The order of the levels of a sum of two powers

In the continuum in three dimensions, H = −∇² + V(r) (ħ = 1, mass ½), with V(r) = r² + 15r^(3/2). A level's label starts with its number of radial nodes plus one. In what order do the lowest levels come, and how short a proof does each step have?

Bounds are rounded outwards (lower ones down, upper ones up), and each staircase's heights away from the curve that it bounds, sometimes with an extra margin. Gaps between levels come from the printed numbers.

At a fixed energy ε, the reduced radial function obeys w″ = Qw, with Q = ℓ(ℓ + 1)/r² + (V − ε). By Sturm's theorem its zeros count the sector's levels below ε, and raising Q can only remove zeros. So a staircase above Q can prove that one level is below ε, and a staircase below Q that the next is above. The table lists consecutive levels from a validated integration, with the running number of states, not counting spin. It then gives the uncertified kinetic energy, the gap to the next level, between the middles of their intervals and relative to the lower one's kinetic energy, a separating ε, and the fewest steps found for the two staircases, with at most 60 each and round radii.

level | E between | states | ⟨T⟩ | gap | ε | steps
1s | 13.131 and 13.132 | 1 | 5.68 | 133% | 17 | 5 + 2
1p | 20.690 and 20.691 | 4 | 8.97 | 74% | 24 | 8 + 5
2s | 27.308 and 27.309 | 5 | 11.9 | 4.6% | – | none found
1d | 27.851 and 27.852 | 10 | 12.1 | 52% | 31 | 8 + 8
2p | 34.139 and 34.140 | 13 | 14.8 | 4.1% | – | none found
1f | 34.746 and 34.747 | 20 | 15.1 | 38% | 38 | 8 + 10
3s | 40.430 and 40.431 | 21 | 17.6 | 2.2% | – | none found
2d | 40.810 and 40.811 | 26 | 17.7 | 3.6% | – | none found
1g | 41.442 and 41.443 | 35 | 18.0 | – | – | –

Three of these pairs of staircases are written out below. On a step of height ±k², let a be k times its length. Then y = w′/w becomes k(y + k tanh a)/(k + y tanh a) for +k², and k(y − k tan a)/(k + y tan a) for −k². w starts at zero, and the last step adds a zero if it's entered with y < −k. A wall is an infinitely high step, which starts w at zero or ends the count. Each row gives the radius where a step ends, its height (proved in interval arithmetic), a, the new y and the zeros so far. The proof itself uses unrounded a and y.

For 1p < 24, Q = 2/r² − 24 + 15r^(3/2) + r², and a staircase above Q must give at least one zero:
r | height | a | y | zeros
0.16 | wall | – | ∞ | 0
0.295 | 55.2 | 1.003 | 9.739 | 0
0.43 | 1.5 | 0.1653 | 4.316 | 0
0.85 | −8.7 | 1.239 | −0.8084 | 0
1.05 | −4.9 | 0.4427 | −2.247 | 0
1.3 | 1.2 | 0.2739 | −4.324 | 0
1.8 | 16.1 | 2.006 | 11.52 | 1
∞ | wall | – | – | 1

For 2s > 24, Q = −24 + 15r^(3/2) + r², and a staircase below Q must give at most one zero:
r | height | a | y | zeros
0.78 | −24.1 | 3.829 | 5.978 | 1
0.99 | −13.1 | 0.7601 | 0.9872 | 1
1.2 | −8.3 | 0.6050 | −0.8125 | 1
1.45 | −2.9 | 0.4257 | −2.022 | 1
∞ | 4.2 | – | k ≈ 2.049 | 1

For 1d < 31, Q = 6/r² − 31 + 15r^(3/2) + r², and a staircase above Q must give at least one zero:
r | height | a | y | zeros
0.31 | wall | – | ∞ | 0
0.49 | 34.2 | 1.053 | 7.470 | 0
0.65 | −0.6 | 0.1239 | 3.350 | 0
1.05 | −8.3 | 1.152 | −0.8657 | 0
1.25 | −4.6 | 0.4290 | −2.265 | 0
1.45 | 0.2 | 0.08944 | −4.058 | 0
1.9 | 13.6 | 1.660 | 26.67 | 1
∞ | wall | – | – | 1

For 2p > 31, Q = 2/r² − 31 + 15r^(3/2) + r², and a staircase below Q must give at most one zero:
r | height | a | y | zeros
0.205 | 18 | 0.8697 | 6.050 | 0
0.33 | −9.7 | 0.3893 | 2.656 | 0
1.05 | −18.2 | 3.072 | 3.090 | 1
1.2 | −12 | 0.5196 | 0.7337 | 1
1.35 | −8.5 | 0.4373 | −0.5631 | 1
1.5 | −4.6 | 0.3217 | −1.400 | 1
1.7 | −0.4 | 0.1265 | −2.061 | 1
∞ | 5.8 | – | k ≈ 2.408 | 1

For 1f < 38, Q = 12/r² − 38 + 15r^(3/2) + r², and a staircase above Q must give at least one zero:
r | height | a | y | zeros
0.44 | wall | – | ∞ | 0
0.65 | 28.6 | 1.123 | 6.614 | 0
0.83 | −1.3 | 0.2052 | 2.889 | 0
1.2 | −8.5 | 1.079 | −0.8954 | 0
1.4 | −5 | 0.4472 | −2.436 | 0
1.65 | 1 | 0.2500 | −5.430 | 0
2.25 | 20.1 | 2.690 | 4.938 | 1
∞ | wall | – | – | 1

For 3s > 38, Q = −38 + 15r^(3/2) + r², and a staircase below Q must give at most two zeros:
r | height | a | y | zeros
0.61 | −38.1 | 3.765 | 8.580 | 1
0.79 | −30.5 | 0.9941 | 0.02646 | 1
1.2 | −26.9 | 2.126 | 8.449 | 2
1.35 | −16.9 | 0.6166 | 2.253 | 2
1.5 | −12.7 | 0.5346 | 0.1039 | 2
1.6 | −8.2 | 0.2864 | −0.7314 | 2
1.7 | −5.1 | 0.2258 | −1.351 | 2
1.85 | −1.9 | 0.2068 | −2.064 | 2
2.1 | 3.1 | 0.4402 | −2.594 | 2
∞ | 12 | – | k ≈ 3.464 | 2